Four bosons around a charge 6 in a plasma of screening length 25/3

In atomic units and in the continuum, four bosons around a fixed nucleus have H = Σ (pᵢ²/2 − 6y(rᵢ)) + Σ y(rᵢⱼ), with y = e^(−0.12r)/r and six pairs. Bound the lowest energy E.

Final and intermediate bounds are rounded outwards (lower ones down, upper ones up). Gaps come from the printed bounds.

1. Hulthén's potential. The s levels of Hulthén's −6δ/(e^(δr) − 1) are −(6/k − kδ/2)₊²/2, for k = 1, 2, …. The same formula with k > ℓ bounds the others, as lowering the centrifugal 1/r² to δ²/(4 sinh²(δr/2)) keeps it solvable. With δ = 0.12 that potential lies below −6y, so without repulsion E ≥ −4·5.94²/2 ≥ −70.57.
δ = 0.24 fits better: with x = 0.12r, y exceeds δ/(e^(δr) − 1) by 0.12e^(−x)(1/x − 1/sinh x) ≤ 0.12x·e^(−x)/6 < 0.12/16. That costs at most 0.045 a particle, and E ≥ −4·(5.88²/2 + 0.045) ≥ −69.33.

2. Bazley's projection. That potential's ground state is (e^(−5.88r) − e^(−6.12r))/r, at −17.2872, and everything else lies at least 13.4784 higher. In it
⟨e^(0.12r)⟩ = (1/11.64 − 2/11.88 + 1/12.12)/(1/11.76 − 2/12 + 1/12.24) ≤ 1.031,
⟨r·e^(0.12r)⟩ = (1/11.64² − 2/11.88² + 1/12.12²)/(1/11.76 − 2/12 + 1/12.24) ≤ 0.2604.
As 1/y(r₁₂) ≤ (r₁ + r₂)e^(0.12(r₁ + r₂)), Cauchy–Schwarz makes y(r₁₂) at least 1/(2·1.031·0.2604) ≥ 1.862 times the projector on two such orbitals. With n particles in the orbital, the extra energy is at least 6·1.862 (n = 4), 3·1.862 + 13.4784 (n = 3), 1.862 + 2·13.4784 (n = 2), 3·13.4784 (n = 1) or 4·13.4784 (n = 0). So E ≥ −69.33 + 6·1.862 ≥ −58.16.

3. Trial states. In e^(−6r), ⟨y(r)⟩ = 4·6³/12.12² ≥ 5.88177. The distance u = r₁₂ has the density (108u² + 1296u³ + 5184u⁴)e^(−12u), so ⟨y(r₁₂)⟩ = 6³/(2·12.12²) + 2·6⁴/12.12³ + 4·6⁵/12.12⁴ ≤ 3.6326. Hence E ≤ 4·(6²/2 − 6·5.88177) + 6·3.6326 ≤ −47.36.
In e^(−5r), ⟨y(r)⟩ = 4·5³/10.12² ≥ 4.88212 and ⟨y(r₁₂)⟩ = 5³/(2·10.12²) + 2·5⁴/10.12³ + 4·5⁵/10.12⁴ ≤ 3.0081. Hence E ≤ 4·(5²/2 − 6·4.88212) + 6·3.0081 ≤ −49.12.

Result: −58.16 ≤ E ≤ −49.12. Relative to the trial state's total binding, 49.12, the gaps are 43.7% (δ = 0.12), 41.1% (δ = 0.24) and 18.4% (Bazley). With one particle fewer the energy is at least −3·(17.2872 + 0.045) + 3·1.862 ≥ −46.42, so the last one is bound by at least 2.7.

Second case. Four bosons around a fixed nucleus have H = Σ (pᵢ²/2 − 6y(rᵢ)) + Σ y(rᵢⱼ), with y = e^(−0.3r)/r and six pairs.

1. Hulthén's potential. With δ = 0.3 that potential lies below −6y, so without repulsion E ≥ −4·5.85²/2 ≥ −68.45.
δ = 0.6 fits better: with x = 0.3r, y exceeds δ/(e^(δr) − 1) by 0.3e^(−x)(1/x − 1/sinh x) ≤ 0.3x·e^(−x)/6 < 0.3/16. That costs at most 0.113 a particle, and E ≥ −4·(5.7²/2 + 0.113) ≥ −65.44.

2. Bazley's projection. That potential's ground state is (e^(−5.7r) − e^(−6.3r))/r, at −16.245, and everything else lies at least 13.365 higher. In it
⟨e^(0.3r)⟩ = (1/11.1 − 2/11.7 + 1/12.3)/(1/11.4 − 2/12 + 1/12.6) ≤ 1.080,
⟨r·e^(0.3r)⟩ = (1/11.1² − 2/11.7² + 1/12.3²)/(1/11.4 − 2/12 + 1/12.6) ≤ 0.2772.
As 1/y(r₁₂) ≤ (r₁ + r₂)e^(0.3(r₁ + r₂)), Cauchy–Schwarz makes y(r₁₂) at least 1/(2·1.080·0.2772) ≥ 1.670 times the projector on two such orbitals. With n particles in the orbital, the extra energy is at least 6·1.670 (n = 4), 3·1.670 + 13.365 (n = 3), 1.670 + 2·13.365 (n = 2), 3·13.365 (n = 1) or 4·13.365 (n = 0). So E ≥ −65.44 + 6·1.670 = −55.42.

3. Trial states. In e^(−6r), ⟨y(r)⟩ = 4·6³/12.3² ≥ 5.71088. The distance u = r₁₂ has the density (108u² + 1296u³ + 5184u⁴)e^(−12u), so ⟨y(r₁₂)⟩ = 6³/(2·12.3²) + 2·6⁴/12.3³ + 4·6⁵/12.3⁴ ≤ 3.4657. Hence E ≤ 4·(6²/2 − 6·5.71088) + 6·3.4657 ≤ −44.26.
In e^(−5r), ⟨y(r)⟩ = 4·5³/10.3² ≥ 4.71297 and ⟨y(r₁₂)⟩ = 5³/(2·10.3²) + 2·5⁴/10.3³ + 4·5⁵/10.3⁴ ≤ 2.8437. Hence E ≤ 4·(5²/2 − 6·4.71297) + 6·2.8437 ≤ −46.04.

Result: −55.42 ≤ E ≤ −46.04. Relative to the trial state's total binding, 46.04, the gaps are 48.7% (δ = 0.3), 42.1% (δ = 0.6) and 20.4% (Bazley). With one particle fewer the energy is at least −3·(16.245 + 0.113) + 3·1.670 ≥ −44.07, so the last one is bound by at least 1.97.

Third case. Four bosons around a fixed nucleus have H = Σ (pᵢ²/2 − 6y(rᵢ)) + Σ y(rᵢⱼ), with y = e^(−0.6r)/r and six pairs.

1. Hulthén's potential. With δ = 0.6 that potential lies below −6y, so without repulsion E ≥ −4·5.7²/2 = −64.98.
δ = 1.2 fits better: with x = 0.6r, y exceeds δ/(e^(δr) − 1) by 0.6e^(−x)(1/x − 1/sinh x) ≤ 0.6x·e^(−x)/6 < 0.6/16. That costs at most 0.225 a particle, and E ≥ −4·(5.4²/2 + 0.225) = −59.22.

2. Bazley's projection. That potential's ground state is (e^(−5.4r) − e^(−6.6r))/r, at −14.58, and everything else lies at least 12.96 higher. In it
⟨e^(0.6r)⟩ = (1/10.2 − 2/11.4 + 1/12.6)/(1/10.8 − 2/12 + 1/13.2) ≤ 1.168,
⟨r·e^(0.6r)⟩ = (1/10.2² − 2/11.4² + 1/12.6²)/(1/10.8 − 2/12 + 1/13.2) ≤ 0.3096.
As 1/y(r₁₂) ≤ (r₁ + r₂)e^(0.6(r₁ + r₂)), Cauchy–Schwarz makes y(r₁₂) at least 1/(2·1.168·0.3096) ≥ 1.382 times the projector on two such orbitals. With n particles in the orbital, the extra energy is at least 6·1.382 (n = 4), 3·1.382 + 12.96 (n = 3), 1.382 + 2·12.96 (n = 2), 3·12.96 (n = 1) or 4·12.96 (n = 0). So E ≥ −59.22 + 6·1.382 ≥ −50.93.

3. Trial states. In e^(−6r), ⟨y(r)⟩ = 4·6³/12.6² ≥ 5.44217. The distance u = r₁₂ has the density (108u² + 1296u³ + 5184u⁴)e^(−12u), so ⟨y(r₁₂)⟩ = 6³/(2·12.6²) + 2·6⁴/12.6³ + 4·6⁵/12.6⁴ ≤ 3.2101. Hence E ≤ 4·(6²/2 − 6·5.44217) + 6·3.2101 ≤ −39.35.
In e^(−5r), ⟨y(r)⟩ = 4·5³/10.6² ≥ 4.44998 and ⟨y(r₁₂)⟩ = 5³/(2·10.6²) + 2·5⁴/10.6³ + 4·5⁵/10.6⁴ ≤ 2.5959. Hence E ≤ 4·(5²/2 − 6·4.44998) + 6·2.5959 ≤ −41.22.

Result: −50.93 ≤ E ≤ −41.22. Relative to the trial state's total binding, 41.22, the gaps are 57.6% (δ = 0.6), 43.7% (δ = 1.2) and 23.6% (Bazley). With one particle fewer the energy is at least −3·(14.58 + 0.225) + 3·1.382 ≥ −40.27, so the last one is bound by at least 0.95.